Completing the square for a cosh-type well on the line

(a) A particle on the line has H = −d²/dx² + V with V = (1/2) cosh²x − 6 sech²x − 2 sech⁴x (ħ²/2m = 1). E₀ is its lowest energy. Bound E₀ from below by factorizing H, and from above by a trial state.
(b) As in (a), with V = (1/2) cosh²x − 6 sech²x − 4 sech⁴x.
(c) As in (a), with V = (1/2) cosh²x − 6 sech²x − 6 sech⁴x.

Bounds are rounded outwards (lower ones down, upper ones up). Gaps, and the percentages by which bounds miss, come from the rounded numbers as printed.

(a) The ground state has no node, so work among even states. Put y = sech²x ∈ (0, 1], so that y′ = −2y tanh x, tanh²x = 1 − y and V = 1/(2y) − 6y − 2y².

For real W(x), integrating ‖ψ′ + Wψ‖² by parts gives H = A†A + U, with A = d/dx + W and U = V + W′ − W². As A†A ≥ 0, E₀ ≥ inf U, and a number lies under U if the difference can be written with no negative term.

With W = a tanh x, U = 1/(2y) − a² + (a² + a − 6)y − 2y², and inf U is largest near a = 2.70. For W = (27/10) tanh x,
  W′ = 27y/10 and W² = 729/100 − 729y/100
  U = 1/(2y) − 729/100 + 399y/100 − 2y²
  y(U + 24/5) = 1/2 − 249y/100 + 399y²/100 − 2y³ = (1 − y)[2(y − 1/2)² + y/100] ≥ 0
so E₀ ≥ −24/5 = −4.8.

Upper bound. The mean energy of any trial state is at least E₀. The state ψ = (sech x)^a has ⟨yⁿ⁺¹⟩/⟨yⁿ⟩ = 2(a + n)/(2a + 2n + 1), and kinetic energy a²/(2a + 1). So ⟨H⟩ = a²/(2a + 1) + (2a − 1)/(4(a − 1)) − 12a/(2a + 1) − 8a(a + 1)/((2a + 1)(2a + 3)), which has a minimum near a = 2.77, and a = 11/4 gives E₀ ≤ 121/104 + 9/14 − 66/13 − 330/221 < −4.7638.

So −4.8000 ≤ E₀ ≤ −4.7638, a gap of 1.3% of the zero-point energy (2.73). Numerically (uncertified) E₀ ≈ −4.76576. On the same scale the lower bound misses it by 1.3%, and the upper by 0.072%. In the numerical state, ⟨A†A⟩ makes up 5% of E₀ + 24/5 and ⟨U + 24/5⟩ the other 95%.

(b) Put y = sech²x ∈ (0, 1], so that y′ = −2y tanh x, tanh²x = 1 − y and V = 1/(2y) − 6y − 4y².

With W = a tanh x, U = 1/(2y) − a² + (a² + a − 6)y − 4y², and inf U is largest near a = 3.12. For W = (78/25) tanh x,
  W′ = 78y/25 and W² = 6084/625 − 6084y/625
  U = 1/(2y) − 6084/625 + 4284y/625 − 4y²
  y(U + 3199/500) = 1/2 − 8341y/2500 + 4284y²/625 − 4y³ = (y − 7/20)²(5318/1325 − 4y) + (1352/33125)(y − 47/104)² ≥ 0
so E₀ ≥ −3199/500 = −6.398.

Upper bound. The state ψ = (sech x)^a has ⟨yⁿ⁺¹⟩/⟨yⁿ⟩ = 2(a + n)/(2a + 2n + 1), and kinetic energy a²/(2a + 1). So ⟨H⟩ = a²/(2a + 1) + (2a − 1)/(4(a − 1)) − 12a/(2a + 1) − 16a(a + 1)/((2a + 1)(2a + 3)), which has a minimum near a = 3.16, and a = 13/4 gives E₀ ≤ 169/120 + 11/18 − 26/5 − 884/285 = −42971/6840 < −6.2823.

So −6.3980 ≤ E₀ ≤ −6.2823, a gap of 3.6% of the zero-point energy (3.22). Numerically (uncertified) E₀ ≈ −6.28389. On the same scale the lower bound misses it by 3.5%, and the upper by 0.049%. In the numerical state, ⟨A†A⟩ makes up under 1% of E₀ + 3199/500 and ⟨U + 3199/500⟩ the rest.

(c) Put y = sech²x ∈ (0, 1], so that y′ = −2y tanh x, tanh²x = 1 − y and V = 1/(2y) − 6y − 6y².

With W = a tanh x, U = 1/(2y) − a² + (a² + a − 6)y − 6y², and inf U is largest near a = 3.46. For W = (86/25) tanh x,
  W′ = 86y/25 and W² = 7396/625 − 7396y/625
  U = 1/(2y) − 7396/625 + 5796y/625 − 6y²
  y(U + 403/50) = 1/2 − 4717y/1250 + 5796y²/625 − 6y³ = (1 − y)[6(y − 341/1250)² + 20891/390625] ≥ 0
so E₀ ≥ −403/50 = −8.06.

Upper bound. The state ψ = (sech x)^a has ⟨yⁿ⁺¹⟩/⟨yⁿ⟩ = 2(a + n)/(2a + 2n + 1), and kinetic energy a²/(2a + 1). So ⟨H⟩ = a²/(2a + 1) + (2a − 1)/(4(a − 1)) − 12a/(2a + 1) − 24a(a + 1)/((2a + 1)(2a + 3)), which has a minimum near a = 3.54, and a = 7/2 gives E₀ ≤ 49/32 + 3/5 − 21/4 − 189/40 = −251/32 < −7.8437.

So −8.0600 ≤ E₀ ≤ −7.8437, a gap of 5.9% of the zero-point energy (3.66). Numerically (uncertified) E₀ ≈ −7.84443. On the same scale the lower bound misses it by 5.9%, and the upper by 0.020%. In the numerical state, ⟨A†A⟩ makes up 1% of E₀ + 403/50 and ⟨U + 403/50⟩ the other 99%.